Ground state of a quantum graph with one independent loop and three Dirichlet ends

The wires are BC, CF, DE, EF, EH, GI, GJ, IK, IL, BO of length 1; AB, CD, DG, EO, FO of length 3. On each, the Hamiltonian is −d²/dx². At an end marked O, ψ = 0. At the vertices A to L, ψ is continuous and its outgoing slopes add up to zero. Bound the lowest level λ₁.

Bounds are rounded outwards (lower ones down, upper ones up), and the tabulated energies are rounded up. Gaps come from the printed bounds.

The total length is 25, and cutting AB, DG, EH, GI, GJ, IK or IL would isolate a part from O, so rearrangement onto an interval with one free end gives λ₁ ≥ π²/2500 ≥ 0.00394.

The torsion function w solves −w″ = 1. Its vertex values, named after the vertices, obey Σ(own − neighbour's)/ℓ = Σℓ/2, summed over a vertex's wires, of lengths ℓ:

2A − 2B = 9
−2A + 14B − 6C = 15
−6B + 14C − 2D − 6F = 15
−2C + 10D − 6E − 2G = 21
−3D + 10E − 3F − 3H = 9
−6C − 6E + 14F = 15
−2D + 14G − 6I − 6J = 15
−2E + 2H = 1
−2G + 6I − 2K − 2L = 3
−2G + 2J = 1
−2I + 2K = 1
−2I + 2L = 1

So (A, B, C, D, E, F, G, H, I, J, K, L) = (5135, 3524, 5616, 8928, 6810, 5709, 14835, 6989, 15730, 15014, 15909, 15909)/358.

wire | ℓ | w, with x from the first end | maximum | ∫w | ∫w²
AB | 3 | 5135/358 − x²/2 | 14.34 at A | 38.53 | 500.3
BC | 1 | 1762/179 + 2271x/358 − x²/2 | 15.69 at C | 12.85 | 167.9
CD | 3 | 2808/179 + 1641x/358 − x²/2 | 24.94 at D | 63.19 | 1352.7
CF | 1 | 2808/179 + 136x/179 − x²/2 | 15.98 at x = 136/179 | 15.90 | 252.8
DE | 1 | 4464/179 − 1939x/358 − x²/2 | 24.94 at D | 22.06 | 489.7
DG | 3 | 4464/179 + 7x − x²/2 | 41.44 at G | 101.82 | 3523.9
EF | 1 | 3405/179 − 461x/179 − x²/2 | 19.02 at E | 17.57 | 309.4
EH | 1 | 3405/179 + x − x²/2 | 19.52 at H | 19.36 | 374.7
GI | 1 | 14835/358 + 3x − x²/2 | 43.94 at I | 42.77 | 1830.0
GJ | 1 | 14835/358 + x − x²/2 | 41.94 at J | 41.77 | 1744.9
IK | 1 | 7865/179 + x − x²/2 | 44.44 at K | 44.27 | 1960.0
IL | 1 | 7865/179 + x − x²/2 | 44.44 at L | 44.27 | 1960.0
BO | 1 | 1762/179 − 3345x/358 − x²/2 | 9.844 at B | 5.01 | 33.1
EO | 3 | 3405/179 − 1733x/358 − x²/2 | 19.02 at E | 30.78 | 406.7
FO | 3 | 5709/358 − 683x/179 − x²/2 | 15.95 at F | 26.17 | 292.2

For a positive function, the least value of −w″/w is a lower bound (Barta), so λ₁ ≥ 1/max w ≥ 0.02250. As a trial state, w gives λ₁ ≤ ∫w/∫w² ≈ 526.32/15198, at most 0.03464.

A bound on λ₂ comes from the trace of the Green function. Between vertices it is the inverse R of the conductance matrix, and 179R has the lower triangle

A: 675
B: 138 138
C: 97 97 194
D: 67 67 134 314
E: 57 57 114 195 222
F: 66 66 132 141 144 195
G: 67 67 134 314 195 141 851
H: 57 57 114 195 222 144 195 401
I: 67 67 134 314 195 141 851 195 1030
J: 67 67 134 314 195 141 851 195 851 1030
K: 67 67 134 314 195 141 851 195 1030 851 1209
L: 67 67 134 314 195 141 851 195 1030 851 1030 1209

Setting ψ = 0 at all vertices lowers no level, and reduces Σ1/λₙ by T = Σℓ(Rᵤᵤ + Rᵤᵥ + Rᵥᵥ)/3 = (2853 + 429 + 1926 + 521 + 731 + 4437 + 561 + 845 + 2732 + 2732 + 3269 + 3269 + 138 + 666 + 585)/537 = 25694/537. It leaves the lowest levels π²/9 and π²/9. So 1/λ₁ ≤ T + 9/π², or λ₁ ≥ 0.02050, and 1/λ₂ ≤ T + 18/π² − 1/0.03464, or λ₂ ≥ 0.048.

The energy of w is 526.32/15198 ≈ 0.03463, and its variance is 25/15198 − 0.03463² ≈ 0.0004457. Temple's bound is 0.03463 − 0.0004457/(0.048 − 0.03463), so λ₁ ≥ 0.00129, no better than Barta's 0.02250. Each further step solves −v″ = w and replaces w by v. The table gives its energy and variance, and Temple's bound both with λ₂ ≥ 0.048 and with λ₂ ≥ 0.13, which an exact count of levels proves.

step | upper | variance | lower, with 0.048 | with 0.13 | smaller gap/upper | time so far
1 | 0.034631 | 0.0004457 | 0.00129 | 0.02995 | 14% | <1 ms
2 | 0.031751 | 1.77×10⁻⁵ | 0.03066 | 0.03157 | 0.57% | 3 ms
3 | 0.031583 | 1.035×10⁻⁶ | 0.031519 | 0.031572 | 0.035% | 6 ms
4 | 0.031572755 | 6.1×10⁻⁸ | 0.03156904 | 0.03157213 | 0.0020% | 9 ms